The dipole moment μ_z of H₂GeNH from density matrices under an energy cap

H₂GeNH has a symmetric H₂Ge–N unit in the yz plane, with z pointing from Ge to N, and H′ turned about z by τ from the +y side. It has Ge–H = 1.54 Å, Ge–N = 1.71 Å, N–H′ = 1.03 Å, ∠HGeN = 123°, ∠GeNH′ = 109° and τ = 0°. Ĥ is the Coulomb Hamiltonian of 8 electrons (34 more are frozen) in 8 orbitals: 14a′² 15a′² 16a′² 5a″² of Hartree–Fock (RHF) in cc-pVDZ, and the lowest 4 of the 5 virtual combinations closest to the STO-3G space. Its rounded integrals define a finite-basis problem, not the continuum one. Energies are in mEh, with totals counted from E(RHF) = −2131.453 Eh. The Fock levels are 14a′ −557 (42% on N), 15a′ −497 (48% on H), 16a′ −404 (76% on N), 5a″ −355 (67% on N), 6a″ 162 (67% on Ge), 17a′ 280 (45% on H), 18a′ 454 (56% on Ge) and 19a′ 517 (58% on Ge). Percentages are uncertified weights of orbitals on sets of like atoms and, below, of vectors in excitations i → a of the RHF determinant (only the largest are listed).

ψ is the lowest of 924 ¹A′ states (in Cs), and A is the dipole moment μ_z, Σqz over all charges q, about the centre of nuclear charge (in D). Operators are projected on these states. Enclose ⟨A⟩ in ψ by semidefinite programs over the 616 elements of the one- and two-electron density matrices, given the electron number N, the spin S and an upper bound U on the energy. Bounds are rounded outwards. Widths are taken from the printed bounds; other table entries, intermediate steps and diagnostics use unrounded values.

The one-electron matrix of A has the rounded eigenvalues −7.38, −6.6, −5.59, 0.08, 0.62, 1.12, 4.92, 5.57, and the frozen electrons add 16.89. Filling the unrounded ones from either end with 4 pairs gives A₋ = −22.2 ≤ A ≤ A₊ = 41.4. Shell by shell, RHF gives 16.888 (frozen electrons) − 2×2.673 (14a′) + 2×2.114 (15a′) − 2×4.837 (16a′) − 2×4.490 (5a″) ≈ −2.88. Every state has ⟨O†O⟩ ≥ 0 for O ~ aa (D), a†a† (Q) and a†a (G), and ⟨O†O + OO†⟩ ≥ 0 for aaa (T1). For O ~ a†a that keep its spin and spatial symmetry, the eigenstate ψ also obeys 16 Brillouin equations ⟨[Ĥ, O]⟩ = 0 (B) and, being the lowest, stability, ⟨[O†, [Ĥ, O]]⟩ ≥ 0 (St). So ⟨A⟩ lies between the extremes of A over all density matrices that pass these tests and have ⟨Ĥ⟩ ≤ U; no gap is needed. With U = −61.58, from full CI, verified dual solutions give these intervals, whose widths are in units of 0.723, the distance from RHF's −2.882 to the uncertified true −2.159:
conditions | largest block | seconds | energy ≥ | ⟨A⟩ | width
D and occupations ≤ 2 | 24 | 0.90 | −2241 | [−18.0, 24.0] | 58
DQ | 24 | 1.3 | −267 | [−6.7, 11.1] | 25
DQG | 40 | 3.2 | −69.9 | [−3.6, −0.5] | 4.3
DQG + B | 40 | 3.1 | −69.9 | [−2.48, −1.52] | 1.3
DQG + T1 | 94 | 13 | −64.5 | [−3.1, −1.2] | 2.6
DQG + T1 + B | 94 | 11 | −64.5 | [−2.38, −1.83] | 0.76

B removes 69% of the DQG width. It cannot raise the energy bound, since the relaxed set is closed under orbital rotations. T1 takes the distance from that bound to U from 8.32 to 2.92, for which a square-root law predicts a width of 3.1×√(2.92/8.32) ≈ 1.8; it is 1.9. Keeping occupations between 0 and 2, DQG + B gives [−2.7, −1.3] without D, [−2.6, −1.3] without Q and [−3.1, 10.6] without G.

On states of this N and S, with the squares O†O sorted by O's spin, the DQG certificates read, with rounded multipliers, A + 3.6 ⪰ 0.0902(U − Ĥ) + squares, whose mean in ψ includes 62% from singlet G, 14% from triplet G and 12% from singlet D; and −0.5 − A ⪰ 0.0910(U − Ĥ) + squares, whose mean in ψ includes 66% from singlet G, 13% from triplet G and 9.0% from singlet D. DQG's extreme one-electron density matrices (uncertified) differ most in:
element | of A | at the minimum | in ψ | at the maximum
5a″–6a″ | 3.44 | −0.045 | 0.059 | 0.148
15a′–18a′ | 1.92 | −0.051 | 0.004 | 0.053
16a′–18a′ | 1.69 | −0.009 | 0.021 | 0.071
16a′–17a′ | 1.63 | −0.033 | −0.001 | 0.041
The minimum has |⟨[Ĥ, O]⟩| = 140 for the rotation of 5a″ into 6a″, and a violated doublet T1 condition, led by a(15a′) a(19a′) a(16a′). The maximum has |⟨[Ĥ, O]⟩| = 150 for the rotation of 5a″ into 6a″, and a violated doublet T1 condition, led by a(15a′) a(19a′) a(16a′).

Looser caps give these intervals, beside the extremes over genuine states under the same cap:
cap U | all ¹A′ states (uncertified) | DQG | DQG + B | DQG + B + St
none | – | [−22.2, 41.4] | [−16.5, 40.8] | [−8.4, 20.2]
0 (RHF) | [−6.2, 1.9] | [−6.4, 2.4] | [−3.2, −0.1] | [−3.2, −0.1]
−58.3 (CISD) | [−3.1, −1.2] | [−3.9, −0.2] | [−2.6, −1.4] | [−2.6, −1.4]
−61.58 (full CI) | [−2.192, −2.126] | [−3.6, −0.5] | [−2.48, −1.52] | [−2.48, −1.52]

Under the RHF and CISD caps, DQG + B gives a narrower interval than perfect knowledge of which density matrices belong to states would. With no cap, B and St leave 45% of DQG's interval, and B alone 90%. The RHF value, −2.882, is first excluded by DQG + B, and DQG + T1 + B proves that correlation in this space raises ⟨A⟩ by 0.50 to 1.06 D. ⟨A⟩ is negative, as DQG is the first to prove.